A particle in a nonomino with one partition

· A B ·
C D E ·
F G H I

A to I are unit squares. A wall of zero thickness stands between C and F. Bound the lowest eigenvalue λ of the continuum −∇² in the lettered region, with ψ = 0 on its walls. How is the kinetic energy shared between the directions?

Bounds, including the ranges in percent, are rounded outwards (lower ones down, upper ones up). Gaps and those ranges come from the printed bounds.

Enlarging the region lowers λ, so the enclosing 4×3 box gives λ ≥ π²(1/16 + 1/9) ≥ 1.713. Rounding it into a disc of the same area 9 also lowers it (Faber–Krahn), so λ ≥ 2.4048²π/9 ≥ 2.018. Along a wall-to-wall chord of length ℓ, the kinetic energy is at least π²/ℓ² per unit probability. Summed over the axis-parallel chords through a point, 1/ℓ² is 1/16 + 1/9 = 25/144 in G and H; 1/9 + 1/9 = 2/9 in D and E; 1/9 + 1/4 = 13/36 in A and B; 1/16 + 1 = 17/16 in F and I; 1/9 + 1 = 10/9 in C. So λ ≥ 25π²/144 ≥ 1.713.

The inscribed 2×3 rectangle ABDEGH gives λ ≤ 13π²/36 ≤ 3.565. A better trial state mixes the normalized ground states of three rectangles, each extended by zero: u₁ on ABDEGH (2×3, level 3.565), u₂ on FGHI (4×1, level 10.49) and u₃ on CDE (3×1, level 10.97). Where they overlap, (∫uᵢuⱼ, ∫∇uᵢ·∇uⱼ) is (0.303, 0.521) for u₁u₂; (0.580, 1.28) for u₁u₃. These are rounded to the safe side, and ψ = 10u₁ + u₂ + u₃ has ∫ψ² ≥ 119.66 and ∫|∇ψ|² ≤ 413.98, so λ ≤ 3.460.

Hersch's method gives each shared edge its own number p, and adds p∫ψ² over that edge to the energy on one side and −p∫ψ² on the other, which changes nothing in total. Each square then separates into intervals with these Robin coefficients at their ends (∞ at walls), and λ is at least the lowest square's level. The table gives each interval's two coefficients and its ground state, with rounded constants and coordinates measured within the square, and adds up the exact levels, each rounded down.

square | x ends: ground state | y ends: ground state | level ≥
A | (∞, 0.24): sin(1.71x) | (−1, ∞): (1−y) | 2.924
B | (−0.24, ∞): sin(1.40(1−x)) | (−0.65, ∞): sin(0.990(1−y)) | 1.963 + 0.979 = 2.942
C | (∞, −2.66): sinh(2.63x) | (∞, ∞): sin(πy) | −6.931 + 9.869 = 2.938
D | (2.66, 0.17): sin(1.26x + 0.44) | (0.54, 1): cos(1.15y − 0.44) | 1.592 + 1.328 = 2.920
E | (−0.17, ∞): sin(1.45(1−x)) | (0.25, 0.65): cos(0.898y − 0.27) | 2.115 + 0.806 = 2.921
F | (∞, −2.66): sinh(2.63x) | (∞, ∞): sin(πy) | −6.931 + 9.869 = 2.938
G | (2.66, 0.22): sin(1.29x + 0.45) | (∞, −0.54): sin(1.12y) | 1.660 + 1.259 = 2.919
H | (−0.22, 2.66): sin(0.995(1−x) + 0.36) | (∞, −0.25): sin(1.39y) | 0.990 + 1.941 = 2.931
I | (−2.66, ∞): sinh(2.63(1−x)) | (∞, ∞): sin(πy) | −6.931 + 9.869 = 2.938

Hence λ ≥ 2.919, set by G. Subdividing tightens this. Each row below uses the optimal p on its grid for the lower bound, and Rayleigh–Ritz with piecewise biquadratic functions for the upper one. Graded parts grow as 1:3:5:… from both ends.

parts per side | numbers p | functions | lower | upper | gap/upper | time
1 | 10 | 21 | 2.924 | 3.196 | 8.5% | 8 ms
2 equal | 56 | 113 | 2.963 | 3.146 | 5.8% | 20 ms
4 equal | 256 | 513 | 3.026 | 3.125 | 3.2% | 30 ms
8 equal | 1088 | 2177 | 3.064 | 3.115 | 1.6% | 0.1 s
8 graded | 1088 | 2177 | 3.086 | 3.109 | 0.74% | 0.1 s
16 graded | 4480 | 8961 | 3.0997 | 3.1063 | 0.21% | 0.6 s

The certificate's 2.919 closes 83% of the gap between Faber–Krahn's 2.018 and the upper bound 3.1063.

Let T be the ground state's kinetic energy along the x axis. Multiplying that term by t is the same as dividing lengths along the axis by √t, and the new level is at most 3.1063 + (t − 1)T.

t | lower | upper | hence
0.25 | 1.6539 | 1.6560 | T ≤ 1.94
0.64 | 2.4356 | 2.4419 | T ≤ 1.87
0.81 | 2.7538 | 2.7622 | T ≤ 1.86
1.21 | 3.459 | 3.473 | T ≥ 1.67
1.44 | 3.840 | 3.858 | T ≥ 1.66
4 | 7.310 | 7.361 | T ≥ 1.40

With 3.0997 ≤ λ ≤ 3.1063, T is 53% to 61% of λ along x (the best trial state has 57.3%).